Quantum Max Cut on a graph with 10 vertices and 18 edges, with weights

On 10 qubits, hᵢⱼ = (1 − SWAPᵢⱼ)/2 projects on a singlet. Bound the top eigenvalue λ of Σ w hᵢⱼ over the 18 edges:
w = 2 on 1–8, 2–3, 2–6, 3–4, 3–9, 4–7, 5–6, 6–7, 6–8, 7–8, 7–10, 8–9
w = 1 on 1–2, 1–4, 2–10, 4–5, 5–9, 9–10

Bounds are rounded outwards (lower ones down, upper ones up). Percentages come from the printed bounds, and the share of λ that the matching achieves is rounded down.

Any state's score bounds λ from below. A maximum cut, {1,4,6,9,10} | {2,3,5,7,8}, misses 1–4, 2–3, 7–8, 9–10, and scores 24/2 as a product state. Singlets on the matching 1–2, 3–4, 5–6, 7–10, 8–9 leave 1/4 on the other edges, and score 9 + 21/4 = 14.25.

From above, a star of d edges has Σh ≤ (d+1)/2, so the positive parts of 2⟨h⟩ − 1 form a fractional matching. Its dual, yᵢ + yⱼ ≥ w with y = 3/2 on {3,6,7,8} and 1/2 on {1,2,4,5,9,10}, gives λ ≤ (30 + 9)/2 = 19.5.

Squares of Hermitian operators are nonnegative, and expand by h² = h and {hᵢⱼ, hᵢₖ} = (hᵢⱼ + hᵢₖ − hⱼₖ)/2. Images are under the 6 symmetries generated by (2 4)(5 10)(6 7) and (1 10)(4 9)(7 8).
  (9 − 4(h₁,₂ + h₁,₄) − 5h₁,₈)² = 81 − 38(h₁,₂ + h₁,₄) − 45h₁,₈ − 8h₂,₄ − 10(h₂,₈ + h₄,₈), weight 1, 3 images
  (5 − 2(h₁,₂ + h₂,₃ + h₂,₆ + h₂,₁₀))² = 25 − 10(h₁,₂ + h₂,₃ + h₂,₆ + h₂,₁₀) − 2(h₁,₃ + h₁,₆ + h₁,₁₀ + h₃,₆ + h₃,₁₀ + h₆,₁₀), weight 9, 3 images
  (2 − (h₂,₃ + h₃,₄ + h₃,₉))² = 4 − 2(h₂,₃ + h₃,₄ + h₃,₉) − 0.5(h₂,₄ + h₂,₉ + h₄,₉), weight 83
  (7 − 4h₁,₈ − 2(h₆,₈ + h₇,₈) − 3h₈,₉)² = 49 − 26h₁,₈ − 15(h₆,₈ + h₇,₈) − 21h₈,₉ − 4(h₁,₆ + h₁,₇) − 6h₁,₉ − 2h₆,₇ − 3(h₆,₉ + h₇,₉), weight 8, 3 images
The weighted sum is ≥ 0, with constant 3×81 + 3×9×25 + 83×4 + 3×8×49 = 2426. Dropping non-edges, each coefficient of −h should reach 128w:
  1–2, 1–4, 2–10, 4–5, 5–9, 9–10: 38 + 9×10 = 128
  1–8, 5–6, 7–10: 45 + 8×26 = 253, short by 3 each
  2–3, 3–4, 3–9: 9×10 + 83×2 = 256
  2–6, 4–7, 8–9: 9×10 + 8×21 = 258
  6–7, 6–8, 7–8: 8×2 + 2×8×15 = 256
Since h ≤ 1, λ ≤ (2426 + 9)/128 < 19.0235.

Diagonalization certifies 16.59582 ≤ λ ≤ 16.59583. Measured from the lower end, the stars are 17% off and these squares 15%. At level k of a hierarchy, a semidefinite program finds the best sum of squares of degree-k polynomials in Paulis or swaps:
  Pauli level 1 (12 moments): λ ≤ 23.0201, 39% off
  swap level 1 (132 moments): λ ≤ 17.2673, 4.0% off
  Pauli level 2 (132 moments, 0.1 s): λ ≤ 16.9474, 2.1% off
  swap level 1 plus products of two edges (586 moments, 1 s): λ ≤ 16.59583, <0.001% off

Uncertified ⟨h⟩ at swap level 1 (in brackets, one of several top eigenstates, symmetrized), for one edge of each symmetry class: 0.51 (0.48) on 1–2, 0.73 (0.73) on 1–8, 0.61 (0.57) on 2–3, 0.58 (0.56) on 2–6, 0.45 (0.42) on 6–7. The relaxation puts 12.032 on the 36 pairs within {1…9}, where a total spin ≥ 1/2 allows (9 − 1)(9 + 3)/8 = 12. That constraint with its symmetry images gives 17.2525, closing 2% of the gap.

Total spin 5 scores 0. For each lower total spin S, the top eigenvalue, and its bound from swap level 1 with ⟨hS²⟩ = S(S+1)⟨h⟩ imposed:
  S = 4, irrep [9,1], dimension 10 − 1 = 9: x/2 ≈ 5.746, where x³ − 20x² + 115x − 198 = 0; bound 5.881
  S = 3, irrep [8,2], dimension 45 − 10 = 35: 10.379; bound 10.834
  S = 2, irrep [7,3], dimension 120 − 45 = 75: 13.682; bound 14.409
  S = 1, irrep [6,4], dimension 210 − 120 = 90: 15.761; bound 16.491
  S = 0, irrep [5,5], dimension 252 − 210 = 42: 16.596; bound 17.211
Only S = 0 has a bound reaching λ.

By the printed squares alone, the matching achieves 14.25/19.0235 ≥ 74.9% of λ.